Bottom of the lowest band, from local energies, in a base-centred monoclinic lattice with space group Cm

A particle in the infinite continuum has H = −∇² + V, where

V = 0.2 C₁ + 0.2 C₂ + 0.2 C₃
C₁ = cos z
C₂ = sin x cos y
C₃ = cos(x − z) cos y

The coordinates are the phases bᵢ·r of the conventional cell's reciprocal basis, so ∇² = ∂x² + 0.5∂x∂z + 1.25∂y² + 1.5∂z², with energies in units of ħ²b₁²/2m. Reciprocal vectors G = (h, j, l) have integer entries with h + j even, and |G|² = h² + 0.5hl + 1.25j² + 1.5l². Bound the least energy E₀, which is measured from V's mean.

Bounds are rounded outwards (lower ones down, upper ones up). Percentages come from the printed numbers.

Term by term V ≥ −(0.2×1 + 0.2×1 + 0.2×1) = −0.6, and subdividing the cell proves V ≥ v = −0.52. To improve on E₀ ≥ −0.52, write H = (∇ + ∇S)†·(∇ + ∇S) + ε, with S real and periodic. Here ε = V + ∇²S − |∇S|² is the local energy of exp(−S). The first term is nonnegative and annihilates exp(−S), so min ε ≤ E₀ ≤ max ε (Barta).

Build S from C₁, C₂ and C₃. Each symmetrized wave C below has −∇²C = tC, so its coefficient in ∇Cᵢ·∇Cⱼ is that in CᵢCⱼ times (tᵢ + tⱼ − t)/2.

wave | t | size at most
C₁ | 1.5 | 1
C₂ | 2.25 | 1
C₃ | 3.25 | 1
C₄ = sin z | 1.5 | 1
C₅ = cos x cos y | 2.25 | 1
C₆ = sin(x − z) cos y | 3.25 | 1
C₇ = cos 2x | 4 | 1
C₈ = sin(x + z) cos y | 4.25 | 1
C₉ = sin(2x − z) | 4.5 | 1
C₁₀ = cos 2y | 5 | 1
C₁₁ = cos 2z | 6 | 1
C₁₂ = cos 2y sin z | 6.5 | 1
C₁₃ = cos(x − 2z) cos y | 7.25 | 1
C₁₄ = cos(2x − 2z) | 8 | 1
C₁₅ = cos 2x cos 2y | 9 | 1
C₁₆ = sin(2x − z) cos 2y | 9.5 | 1
C₁₇ = cos(2x − 2z) cos 2y | 13 | 1

C₁² = 1/2 + (1/2) C₁₁, so |∇C₁|² = 3/4 − (3/4) C₁₁
C₁C₂ = (1/2) C₆ + (1/2) C₈, so ∇C₁·∇C₂ = (1/8) C₆ − (1/8) C₈
C₁C₃ = (1/2) C₅ + (1/2) C₁₃, so ∇C₁·∇C₃ = (5/8) C₅ − (5/8) C₁₃
C₂² = 1/4 − (1/4) C₇ + (1/4) C₁₀ − (1/4) C₁₅, so |∇C₂|² = 9/16 − (1/16) C₇ − (1/16) C₁₀ + (9/16) C₁₅
C₂C₃ = (1/4) C₄ + (1/4) C₉ + (1/4) C₁₂ + (1/4) C₁₆, so ∇C₂·∇C₃ = (1/2) C₄ + (1/8) C₉ − (1/8) C₁₂ − (1/2) C₁₆
C₃² = 1/4 + (1/4) C₁₀ + (1/4) C₁₄ + (1/4) C₁₇, so |∇C₃|² = 13/16 + (3/16) C₁₀ − (3/16) C₁₄ − (13/16) C₁₇

For S = s₁C₁ + s₂C₂ + s₃C₃, ε has mean −0.75 s₁² − 0.5625 s₂² − 0.8125 s₃², and its terms include C₁ times 0.2 − 1.5 s₁, C₂ times 0.2 − 2.25 s₂ and C₃ times 0.2 − 3.25 s₃.

The coefficients 2/15, 4/45 and 4/65 would make ∇²S cancel V. Tuned for a term-by-term estimate, S = 0.13 C₁ + 0.089 C₂ + 0.061 C₃ gives
ε = −0.020153875 + 0.005 C₁ − 0.00025 C₂ + 0.00175 C₃ − 0.005429 C₄ − 0.0099125 C₅ − 0.0028925 C₆ + 0.0004950625 C₇ + 0.0028925 C₈ − 0.00135725 C₉ − 0.000202625 C₁₀ + 0.012675 C₁₁ + 0.00135725 C₁₂ + 0.0099125 C₁₃ + 0.0006976875 C₁₄ − 0.0044555625 C₁₅ + 0.005429 C₁₆ + 0.0030233125 C₁₇.
The waves add up to at most 0.06774 in size, so E₀ ≥ −0.0879.

Tuned for the true minimum, S = 0.12 C₁ + 0.084 C₂ + 0.062 C₃ gives
ε = −0.01789225 + 0.02 C₁ + 0.011 C₂ − 0.0015 C₃ − 0.005208 C₄ − 0.0093 C₅ − 0.00252 C₆ + 0.000441 C₇ + 0.00252 C₈ − 0.001302 C₉ − 0.00027975 C₁₀ + 0.0108 C₁₁ + 0.001302 C₁₂ + 0.0093 C₁₃ + 0.00072075 C₁₄ − 0.003969 C₁₅ + 0.005208 C₁₆ + 0.00312325 C₁₇.
At (0, 0, π/2), ε ≈ −0.0577, and subdivision proves −0.0595 ≤ ε ≤ 0.028 everywhere.

Since min ε is concave in S, it can be maximized numerically, and then proved by subdivision. The listed waves join S in order of their terms' sizes in the last ε above. The shortfall is measured from the upper end of −0.0207845 ≤ E₀ ≤ −0.0207844, which Ritz's method and a Schur complement give in 558 fully symmetric functions (the ground state is positive, so it has that symmetry).

waves in S | rounded coefficients of C₁, C₂, C₃ | E₀ ≥ | relative shortfall | time
C₁, C₂ and C₃ | 0.12, 0.084, 0.062 | −0.0592 | 185% | 71 ms
+ C₅, C₁₁ | 0.13, 0.088, 0.060 | −0.0386 | 86% | 90 ms
+ C₄, C₁₃, C₁₆ | 0.13, 0.089, 0.061 | −0.0309 | 49% | 0.1 s
+ C₆, C₈, C₉, C₁₅, C₁₇ | 0.13, 0.088, 0.061 | −0.0242 | 16% | 0.4 s
+ C₇, C₁₀, C₁₂, C₁₄ | 0.13, 0.089, 0.061 | −0.0227 | 9.2% | 0.8 s
+ 17 more from the previous row's ε | 0.13, 0.089, 0.061 | −0.0219 | 5.4% | 3.6 s

Second-order perturbation theory gives −0.2²×(1/2)/1.5 − 0.2²×(1/4)/2.25 − 0.2²×(1/4)/3.25 ≈ −0.020855, which is provably too low, by about 0.34% of |E₀|.

Scale V by λ, and compare the first row's bound and relative shortfall with those of the Schur complement on the 7 functions of least t, which lowers λV among the rest to a floor proved afresh for each λ. Barta's bounds use the unrounded coefficients.

λ | E₀ at most | floor of λV | rounded coefficients in S | Barta | Schur
0.25 | −0.0013031418 | −0.13 | 0.033, 0.022, 0.015 | −0.00402 (208%) | −0.0013031497 (0.00061%)
1 | −0.0207844 | −0.52 | 0.12, 0.084, 0.062 | −0.0592 (185%) | −0.0207927 (0.040%)
4 | −0.3178 | −2.08 | 0.29, 0.29, 0.22 | −0.642 (102%) | −0.3268 (2.8%)
16 | −3.58 | −8.32 | 0.62, 0.76, 0.60 | −4.61 (29%) | −5.63 (57%)

Barta's bound is the higher only at λ = 16.